Comparing ten minima of two electrons on three charges 3/4

Two electrons move in the continuum around fixed charges 3/4, 3/4 and 3/4. In atomic units Ĥ has their kinetic energy and all Coulomb energies, including C/R among the centres. E(R) is the lowest level of the symmetry named:
(a) X(1), X(2) and X(3) form an equilateral triangle of side R: ¹A₁′ of D3h
(b) X(1), X(2) and X(3) lie on a line in that order, with spacing R: ¹Πu (transforming like x) or ¹Φu of D∞h
(c) X(1), X(2) and X(3) lie on a line in that order, with spacing R: ¹Σu⁺ (transforming like z) of D∞h
(d) X(1), X(2) and X(3) lie on a line in that order, with spacing R: ³Σg⁺ (totally symmetric) of D∞h
(e) X(1), X(2) and X(3) lie on a line in that order, with spacing R: ³Πu (transforming like x) or ³Φu of D∞h
(f) X(1), X(2) and X(3) lie on a line in that order, with spacing R: ³Σu⁺ (transforming like z) of D∞h
(g) X(1) and X(3) are each a distance R from X(2), at an angle of 90°: ¹B₁ of C2v, in the yz plane
(h) X(1) and X(3) are each a distance R from X(2), at an angle of 90°: ¹B₂ of C2v, in the yz plane
(i) X(1) and X(3) are each a distance R from X(2), at an angle of 90°: ³A₁ of C2v
(j) X(1) and X(3) are each a distance R from X(2), at an angle of 90°: ³B₁ of C2v, in the yz plane
How do their minima over R compare?

Bounds are rounded outwards (lower ones down, upper ones up). Differences between minima and their percentages come from the printed bounds.

At sizes chosen from an uncertified scan of each curve, correlated Gaussians give upper bounds. Lower bounds come from Bazley's projection of the repulsion, or from Temple's inequality weighted by the inverse kinetic energy, with Bazley's bound on the next level of the same symmetry. Near each minimum:

curve | C | enclosures of E at sizes R
(a) | 3·(9/16)/1 = 1.6875 | [−0.92519111, −0.92519004] at 1.658, [−0.92519468, −0.92519360] at 1.66, [−0.92519267, −0.92519152] at 1.671
(b) | 2·(9/16)/1 + (9/16)/2 = 1.40625 | [−0.4791922, −0.4790931] at 2.43, [−0.4792751, −0.4792067] at 2.5, [−0.4791743, −0.4790940] at 2.56
(c) | 2·(9/16)/1 + (9/16)/2 = 1.40625 | [−0.61026435, −0.61026021] at 3.55, [−0.61027307, −0.61026877] at 3.6, [−0.61026494, −0.61026072] at 3.64
(d) | 2·(9/16)/1 + (9/16)/2 = 1.40625 | [−0.59888908, −0.59888588] at 5.41, [−0.59889280, −0.59889030] at 5.45, [−0.59888738, −0.59888520] at 5.49
(e) | 2·(9/16)/1 + (9/16)/2 = 1.40625 | [−0.5028687, −0.5028285] at 2.355, [−0.5029649, −0.5029155] at 2.4, [−0.5028619, −0.5028244] at 2.46
(f) | 2·(9/16)/1 + (9/16)/2 = 1.40625 | [−0.734339310, −0.734338382] at 2.509, [−0.734340141, −0.734339451] at 2.52, [−0.73433911, −0.73433802] at 2.523
(g) | 2·(9/16)/1 + (9/16)/1.414 ≈ 1.523 | [−0.490618, −0.490509] at 2.4, [−0.490954, −0.490792] at 2.5, [−0.490716, −0.490469] at 2.6
(h) | 2·(9/16)/1 + (9/16)/1.414 ≈ 1.523 | [−0.60707729, −0.60707172] at 4.6, [−0.60708669, −0.60708152] at 4.65, [−0.60707729, −0.60707221] at 4.72
(i) | 2·(9/16)/1 + (9/16)/1.414 ≈ 1.523 | [−0.6178307, −0.6178196] at 3.84, [−0.6178513, −0.6178402] at 3.9, [−0.6178334, −0.6178215] at 3.97
(j) | 2·(9/16)/1 + (9/16)/1.414 ≈ 1.523 | [−0.5185737, −0.5185173] at 2.37, [−0.5187168, −0.5186505] at 2.43, [−0.5185842, −0.5185235] at 2.49

Scaling lengths by R turns R²Ĥ into a kinetic energy plus R times a fixed potential, so R²E is concave and lies above its chords. The chords through those sizes bound the minimum, and chords through further ones, which are not listed, show that E is higher in the rest of the range given. Where that range is open at one end or both, bounds without the electrons' repulsion cover what remains. A minimum over less than all R may be only local.

curve | sizes solved | range | R at the minimum | minimum | above (a)
(a) | 13 | all R | 1.658 to 1.671 | [−0.9252038, −0.92519360] | —
(b) | 12 | R ≤ 17 | 2.43 to 2.56 | [−0.479336, −0.4792067] | [0.44585760, 0.4459971] (±0.016%)
(c) | 24 | R ≤ 37 | 3.55 to 3.64 | [−0.6102988, −0.61026877] | [0.31489480, 0.31493503] (±0.0064%)
(d) | 24 | R ≤ 57 | 5.41 to 5.49 | [−0.5988992, −0.59889030] | [0.32629440, 0.32631350] (±0.0029%)
(e) | 11 | R ≤ 10 | 2.355 to 2.46 | [−0.502999, −0.5029155] | [0.42219460, 0.4222883] (±0.011%)
(f) | 15 | all R | 2.509 to 2.523 | [−0.73434326, −0.734339451] | [0.19085034, 0.190864349] (±0.0037%)
(g) | 10 | R ≤ 13 | 2.4 to 2.6 | [−0.49105, −0.490792] | [0.43414360, 0.4344118] (±0.031%)
(h) | 25 | R ≤ 57 | 4.6 to 4.72 | [−0.6071161, −0.60708152] | [0.31807750, 0.31812228] (±0.0070%)
(i) | 22 | all R | 3.84 to 3.97 | [−0.617892, −0.6178402] | [0.30730160, 0.3073636] (±0.010%)
(j) | 10 | R ≤ 12 | 2.37 to 2.49 | [−0.518743, −0.5186505] | [0.40645060, 0.4065533] (±0.013%)

The minima are ordered (a) < (f) < (i) < (c) < (h) < (d) < (j) < (e) < (g) < (b). At R = 1.66, (a) is at least 0.19085034 below each of the others anywhere in its range. Nothing is proved about other shapes.